From D towards DQG, one inequality at a time: H₂SiCHCHO, (4e, 4o)

The model geometry is planar Cs, with these bond lengths in Å: C1–O 1.21; C1–C2 1.46; Si–C2 1.73; C1–H1 1.11; C2–H2 1.09; Si–H3 1.48; Si–H4 1.48. Angles: Si–C2–C1 122°, O–C1–C2 125°, H2–C2–C1 118°, H1–C1–C2 115°, H3–Si–C2 125°, H4–Si–C2 121°. Dihedrals: Si–C2–C1–O 0°, H3–Si–C2–C1 0°. H is the Coulomb Hamiltonian of 4 electrons in the 4 natural orbitals of a ¹A′ CASSCF/cc-pVDZ solution, with 17 inner orbitals (15 a′, 2 a″) kept full. This finite model is defined by its integrals in double precision, and its lower bounds say nothing about the continuum.

Orbitals (Cs labels; main atomic weights):
1 (a′): σ(Si–H3); H3 1s 53%, Si 3p 31%
2 (a″): π(Si–C2); C2 2p 56%, Si 3p 37%
3 (a″): π*(Si–C2); Si 3p 61%, C2 2p 37%
4 (a′): σ*(Si–H3); H3 1s 43%, Si 3s 24%

The determinant Φ with occupations |2200⟩ lies at −441.7986 hartree. E is H's lowest singlet eigenvalue, in millihartree (mEh) from there, and −E will be called the correlation energy. Starting from the D lower bound, how much does each short violated inequality of type Q or G buy?

Energy bounds are rounded outwards (lower ones down, upper ones up). The gaps and percentages that follow come from the printed numbers.

⟨H⟩ is linear in the one- and two-electron density matrices (the moments), so its minimum under conditions that every state obeys is a lower bound, here certified in interval arithmetic. The minimizing moments are called the optimum. With annihilators a, occupations n = a†a and their total N, ⟨B†B⟩ ≥ 0 for any linear combination B of monomials aa (D), a†a† (Q) or a†a (G). The moments are spin-invariant, and obey the sum rules ⟨X(N − 4)⟩ = ⟨XS_z⟩ = 0 for X = 1 or a†a.

Full CI (12 ¹A′ functions) gives a state Ψ with the leading weights |2200⟩ 0.9446, |2020⟩ 0.0442, |0202⟩ 0.0098, |1111⟩ 0.0008, |0022⟩ 0.0005 and occupations 1.979, 1.910, 0.090, 0.021. Ψ proves E ≤ −37.207 and is numerically exact, so a lower bound's gap to that is its own slack. D gives E ≥ −616.2, a gap of 1556% of the correlation energy, and DQG gives E ≥ −38.002 (2.1%, in 0.04 s). Each step below finds a few monomials that expose a violation in the last optimum, imposes the condition on all their combinations (a small block of its matrix), and minimizes again. Progress is given as a share of the way from D to DQG. Moments are uncertified, and those of the D optimum include the occupations 1.943, 1.739, 0.261, 0.057.

Step 1. The optimum violates Q on orbital 1 [σ(Si–H3)]. For B = a†₁↑a†₁↓, B†B = (1−n₁↑)(1−n₁↓) = 1 − n₁↑ − n₁↓ + n₁↑n₁↓ has the mean 0.010 in Ψ, but −0.943 in that optimum. Then E ≥ −164.6, up by 451.6, and 78% of the way.

Step 2. The optimum violates Q on orbitals 1 [σ(Si–H3)] and 2 [π(Si–C2)]. Take B₁ = a†₁↑a†₁↓ and B₂ = a†₂↑a†₂↓.
rounded mean of | Ψ | after step 1
B₁†B₁ = (1−n₁↑)(1−n₁↓) = 1 − n₁↑ − n₁↓ + n₁↑n₁↓ | 0.010 | 0.000
B₂†B₂ = (1−n₂↑)(1−n₂↓) = 1 − n₂↑ − n₂↓ + n₂↑n₂↓ | 0.045 | −0.146
B₁†B₂ = a₁↓a₁↑a†₂↑a†₂↓ = a†₂↑a†₂↓a₁↓a₁↑ | 0.002 | −0.665
The last column's −0.146 for B₂ is already impossible, and the cross term makes it worse. For B = B₁ + B₂, ⟨B†B⟩ = 0.000 − 0.146 − 2×0.665 = −1.476, against 0.059 in Ψ. Then E ≥ −157.1, up by 7.5, and 79% of the way.

Step 3. The optimum violates Q on orbitals 2 [π(Si–C2)] and 3 [π*(Si–C2)]. Take B₁ = a†₂↑a†₃↓ and B₂ = a†₂↑a†₂↓.
rounded mean of | Ψ | after step 2
B₁†B₁ = (1−n₂↑)(1−n₃↓) = 1 − n₂↑ − n₃↓ + n₂↑n₃↓ | 0.000 | 0.010
B₂†B₂ = (1−n₂↑)(1−n₂↓) = 1 − n₂↑ − n₂↓ + n₂↑n₂↓ | 0.045 | 0.000
B₁†B₂ = −(1 − n₂↑)a†₂↓a₃↓ | 0.000 | −0.215
In the last column B₂ has a mean square of about zero, which by Cauchy–Schwarz leaves no room for such a cross term. For B = B₁ + B₂, ⟨B†B⟩ = 0.010 + 0.000 − 2×0.215 = −0.420, against 0.045 in Ψ. Then E ≥ −114.0, up by 43.1, and 87% of the way.

Step 4. The optimum violates Q on orbitals 1 [σ(Si–H3)] and 4 [σ*(Si–H3)]. Take B₁ = a†₁↑a†₁↓ and B₂ = a†₁↑a†₄↓.
rounded mean of | Ψ | after step 3
B₁†B₁ = (1−n₁↑)(1−n₁↓) = 1 − n₁↑ − n₁↓ + n₁↑n₁↓ | 0.010 | 0.000
B₂†B₂ = (1−n₁↑)(1−n₄↓) = 1 − n₁↑ − n₄↓ + n₁↑n₄↓ | 0.000 | −0.019
B₁†B₂ = −(1 − n₁↑)a†₄↓a₁↓ | 0.000 | −0.136
The last column's −0.019 for B₂ is already impossible, and the cross term makes it worse. For B = B₁ + B₂, ⟨B†B⟩ = 0.000 − 0.019 − 2×0.136 = −0.291, against 0.010 in Ψ. Then E ≥ −79.0, up by 35.0, and 93% of the way.

Step 5. The optimum violates Q on orbitals 1 [σ(Si–H3)], 2 [π(Si–C2)] and 3 [π*(Si–C2)]. Take B₁ = a†₂↑a†₃↓ and B₂ = a†₁↑a†₁↓.
rounded mean of | Ψ | after step 4
B₁†B₁ = (1−n₂↑)(1−n₃↓) = 1 − n₂↑ − n₃↓ + n₂↑n₃↓ | 0.000 | 0.014
B₂†B₂ = (1−n₁↑)(1−n₁↓) = 1 − n₁↑ − n₁↓ + n₁↑n₁↓ | 0.010 | 0.000
B₁†B₂ = a₃↓a₂↑a†₁↑a†₁↓ = a†₁↑a†₁↓a₃↓a₂↑ | 0.000 | 0.076
In the last column B₂ has a mean square of about zero, which by Cauchy–Schwarz leaves no room for such a cross term. For B = B₁ − B₂, ⟨B†B⟩ = 0.014 + 0.000 − 2×0.076 = −0.138, against 0.010 in Ψ. Then E ≥ −77.8, up by 1.2, and 93% of the way.

Step 6. The optimum violates G on orbitals 1 [σ(Si–H3)], 2 [π(Si–C2)] and 3 [π*(Si–C2)]. Take B₁ = a†₁↓a₃↓ and B₂ = a†₁↑a₂↑.
rounded mean of | Ψ | after step 5
B₁†B₁ = (1−n₁↓)n₃↓ = n₃↓ − n₁↓n₃↓ | 0.001 | 0.018
B₂†B₂ = (1−n₁↑)n₂↑ = n₂↑ − n₁↑n₂↑ | 0.010 | 0.005
B₁†B₂ = a†₃↓a₁↓a†₁↑a₂↑ = −a†₁↑a†₃↓a₂↑a₁↓ | 0.000 | 0.062
In the last column the cross term's size exceeds the Cauchy–Schwarz limit √(0.018×0.005) = 0.009. For B = B₁ − B₂, ⟨B†B⟩ = 0.018 + 0.005 − 2×0.062 = −0.101, against 0.011 in Ψ. Then E ≥ −71.8, up by 6.0, and 94% of the way.

Step 7. The optimum violates Q on orbitals 2 [π(Si–C2)] and 3 [π*(Si–C2)]. Take B₁ = a†₃↑a†₃↓ and B₂ = a†₂↑a†₂↓.
rounded mean of | Ψ | after step 6
B₁†B₁ = (1−n₃↑)(1−n₃↓) = 1 − n₃↑ − n₃↓ + n₃↑n₃↓ | 0.954 | 0.953
B₂†B₂ = (1−n₂↑)(1−n₂↓) = 1 − n₂↑ − n₂↓ + n₂↑n₂↓ | 0.045 | 0.026
B₁†B₂ = a₃↓a₃↑a†₂↑a†₂↓ = a†₂↑a†₂↓a₃↓a₃↑ | −0.207 | −0.310
In the last column the cross term's size exceeds the Cauchy–Schwarz limit √(0.953×0.026) = 0.157. For B = B₁ + 3B₂, ⟨B†B⟩ = 0.953 + 9×0.026 − 6×0.310 = −0.673, against 0.117 in Ψ. Then E ≥ −56.8, up by 15.0, and 97% of the way.

Step 8. The optimum violates Q on orbitals 1 [σ(Si–H3)] and 4 [σ*(Si–H3)]. Take B₁ = a†₄↑a†₄↓ and B₂ = a†₁↑a†₁↓.
rounded mean of | Ψ | after step 7
B₁†B₁ = (1−n₄↑)(1−n₄↓) = 1 − n₄↑ − n₄↓ + n₄↑n₄↓ | 0.989 | 0.980
B₂†B₂ = (1−n₁↑)(1−n₁↓) = 1 − n₁↑ − n₁↓ + n₁↑n₁↓ | 0.010 | 0.002
B₁†B₂ = a₄↓a₄↑a†₁↑a†₁↓ = a†₁↑a†₁↓a₄↓a₄↑ | −0.101 | −0.206
For B = B₁ + 3B₂, the last column gives ⟨B†B⟩ = 0.980 + 9×0.002 − 6×0.206 = −0.238, against 0.473 in Ψ. Then E ≥ −54.6, up by 2.2, and 97% of the way.

Step 9. The optimum violates Q on orbitals 1 [σ(Si–H3)], 2 [π(Si–C2)] and 3 [π*(Si–C2)]. Take B₁ = a†₃↑a†₃↓, B₂ = a†₂↑a†₂↓ and B₃ = a†₁↑a†₁↓.
rounded mean of | Ψ | after step 8
B₁†B₁ = (1−n₃↑)(1−n₃↓) = 1 − n₃↑ − n₃↓ + n₃↑n₃↓ | 0.954 | 0.959
B₂†B₂ = (1−n₂↑)(1−n₂↓) = 1 − n₂↑ − n₂↓ + n₂↑n₂↓ | 0.045 | 0.051
B₃†B₃ = (1−n₁↑)(1−n₁↓) = 1 − n₁↑ − n₁↓ + n₁↑n₁↓ | 0.010 | 0.036
B₁†B₂ = a₃↓a₃↑a†₂↑a†₂↓ = a†₂↑a†₂↓a₃↓a₃↑ | −0.207 | −0.220
B₁†B₃ = a₃↓a₃↑a†₁↑a†₁↓ = a†₁↑a†₁↓a₃↓a₃↑ | −0.008 | −0.043
B₂†B₃ = a₂↓a₂↑a†₁↑a†₁↓ = a†₁↑a†₁↓a₂↓a₂↑ | 0.002 | −0.043
For B = B₁ + 3B₂ + 2B₃, the last column gives ⟨B†B⟩ = 0.959 + 9×0.051 + 4×0.036 − 6×0.220 − 4×0.043 − 12×0.043 = −0.446, against 0.149 in Ψ. Then E ≥ −54.5, up by 0.1, and 97% of the way.

Step 10. The optimum violates Q on orbitals 1 [σ(Si–H3)], 2 [π(Si–C2)] and 3 [π*(Si–C2)]. Take B₁ = a†₁↑a†₃↓ and B₂ = a†₁↑a†₂↓.
rounded mean of | Ψ | after step 9
B₁†B₁ = (1−n₁↑)(1−n₃↓) = 1 − n₁↑ − n₃↓ + n₁↑n₃↓ | 0.010 | 0.013
B₂†B₂ = (1−n₁↑)(1−n₂↓) = 1 − n₁↑ − n₂↓ + n₁↑n₂↓ | 0.001 | 0.007
B₁†B₂ = −(1 − n₁↑)a†₂↓a₃↓ | 0.000 | 0.029
In the last column the cross term's size exceeds the Cauchy–Schwarz limit √(0.013×0.007) = 0.010. For B = B₁ − B₂, ⟨B†B⟩ = 0.013 + 0.007 − 2×0.029 = −0.038, against 0.011 in Ψ. Then E ≥ −51.4, up by 3.1, and 98% of the way.

Some later steps, taken in the same way:
step | type | the block's lowest eigenvalue | E ≥ | of the way | gap over −E
15 | G | −0.0057 | −41.4 | 99.4% | 11%
20 | G | −0.0023 | −40.0 | 99.7% | 7.5%
30 | G | −0.000078 | −38.7 | 99.9% | 4.0%

At step 10, withdrawing the block of step 1, 2, 3, 4, 5, 6, 7, 8, 9 or 10 would cost under 0.1, under 0.1, 0.7, 33.6, 0.4, 1.1, under 0.1, 5.4, 0.1 or 3.1 mEh. After step 30 the search finds nothing more to add. After step 30, the whole matrices still have an eigenvalue of −0.0033 in Q and −0.0095 in G.